Charge transfer with three strictly correlated electrons on 6 sites of a square lattice

A finite lattice model has three electrons, at most one per site. The sites are A (0,0), B (0,1), C (1,1), D (0,2), E (1,2), F (1,3):

  A
  B C
  D E
    F

The softened Coulomb pair energy 120/√(r² + 1) is rounded to w = 85, 69, 54, 49, 36 at squared distances r² = 1, 2, 4, 5, 10. For 0 ≤ x ≤ 1 the mean occupations are ρ = A x, B 0.3, C 0.2, D 0.9, E 0.6, F 1 − x. A plan is a mixture of configurations (lists of occupied sites) with these means, and V(x) is the least mean repulsion of any plan.

The pair energies are
   B  C  D  E  F
A 85 69 54 49 36
B    85 85 69 49
C       69 85 54
D          85 69
E             85

Lower bounds. For a potential u on the sites, let c be the least of repulsion minus summed u over the 20 configurations. Averaging over a plan gives V(x) ≥ c + Σ u_i ρ_i(x), a line of slope u_A − u_F. Each u below is optimal at the stated x, and a configuration that attains c is in brackets.
1. At x = 0, u = (0, 51, 40, 87, 87, 51) has c = 188 − 174 = 14 (ADE) and Σuρ = 204.8 − 51x, so V ≥ 218.8 − 51x.
2. At x = 1, u = (22, 69, 37, 54, 33, 0) has c = 224 − 145 = 79 (ABD) and Σuρ = 96.5 + 22x, so V ≥ 175.5 + 22x.
3. Lines 1 and 2 cross at x ≈ 0.59, where u = (0, 44, 33, 48, 48, 19) has c = 188 − 96 = 92 (ADE) and Σuρ = 110.8 − 19x, so V ≥ 202.8 − 19x.
4. Lines 2 and 3 cross at x ≈ 0.67, where u = (0, 44, 33, 48, 29, 0) has c = 192 − 81 = 111 (ACD) and Σuρ = 80.4, so V ≥ 191.4.
5. Lines 2 and 4 cross at x ≈ 0.72, where u = (18, 65, 36, 51, 32, 0) has c = 170 − 83 = 87 (ABF) and Σuρ = 91.8 + 18x, so V ≥ 178.8 + 18x.
6. Lines 2 and 5 cross at x ≈ 0.83, where u = (21, 68, 36, 54, 32, 0) has c = 224 − 143 = 81 (ABD) and Σuρ = 95.4 + 21x, so V ≥ 176.4 + 21x.

Upper bounds. At both ends, and wherever the highest line changes, a plan attains it:
x = 0: 0.5 DEF + 0.2 BDF + 0.2 CDF + 0.1 BEF costs 0.5·239 + 0.2·203 + 0.2·192 + 0.1·203 = 218.8.
Lines 1 and 3, x = 16/32 = 0.5: 0.5 ADE + 0.2 BDF + 0.2 CDF + 0.1 BEF costs 0.5·188 + 0.2·203 + 0.2·192 + 0.1·203 = 193.3.
Lines 3 and 4, x = 11.4/19 = 0.6: 0.6 ADE + 0.2 BDF + 0.1 BCF + 0.1 CDF costs 0.6·188 + 0.2·203 + 0.1·188 + 0.1·192 = 191.4.
Lines 4 and 5, x = 12.6/18 = 0.7: 0.6 ADE + 0.2 BDF + 0.1 ACD + 0.1 BCF costs 0.6·188 + 0.2·203 + 0.1·192 + 0.1·188 = 191.4.
Lines 5 and 6, x = 2.4/3 = 0.8: 0.6 ADE + 0.1 ABF + 0.1 ACD + 0.1 BCD + 0.1 BDF costs 0.6·188 + 0.1·170 + 0.1·192 + 0.1·239 + 0.1·203 = 193.2.
Lines 6 and 2, x = 0.9: 0.6 ADE + 0.1 ABD + 0.1 ABF + 0.1 ACD + 0.1 BCD costs 0.6·188 + 0.1·224 + 0.1·170 + 0.1·192 + 0.1·239 = 195.3.
x = 1: 0.5 ADE + 0.2 ABD + 0.2 ACD + 0.1 ABE costs 0.5·188 + 0.2·224 + 0.2·192 + 0.1·203 = 197.5.
Mixing neighbouring plans attains it in between, so V is exact throughout. Its greatest sag below its end-to-end chord is 14.85, and relative to that the largest gap was 20% with 2 lines, 8.4% with 3, 2.8% with 4 and 0.51% with 5.

At a kink two potentials are optimal, so their difference stops a combination of counts n from fluctuating:
x | slope | in every optimal plan
0.5 | −51 → −19 | 39n(A) + 32n(BC) + 7n(F) = 39, and also n(ABC) = 1
0.6 | −19 → 0 | n(EF) = 1
0.7 | 0 → 18 | 6n(B) + 5n(A) − n(F) = 5, and also n(AB) = 1
0.8 | 18 → 21 | n(ABD) = 2
0.9 | 21 → 22 | n(DF) = 1
For any bias b between −51 and −19, V(x) − bx is least at x = 0.5.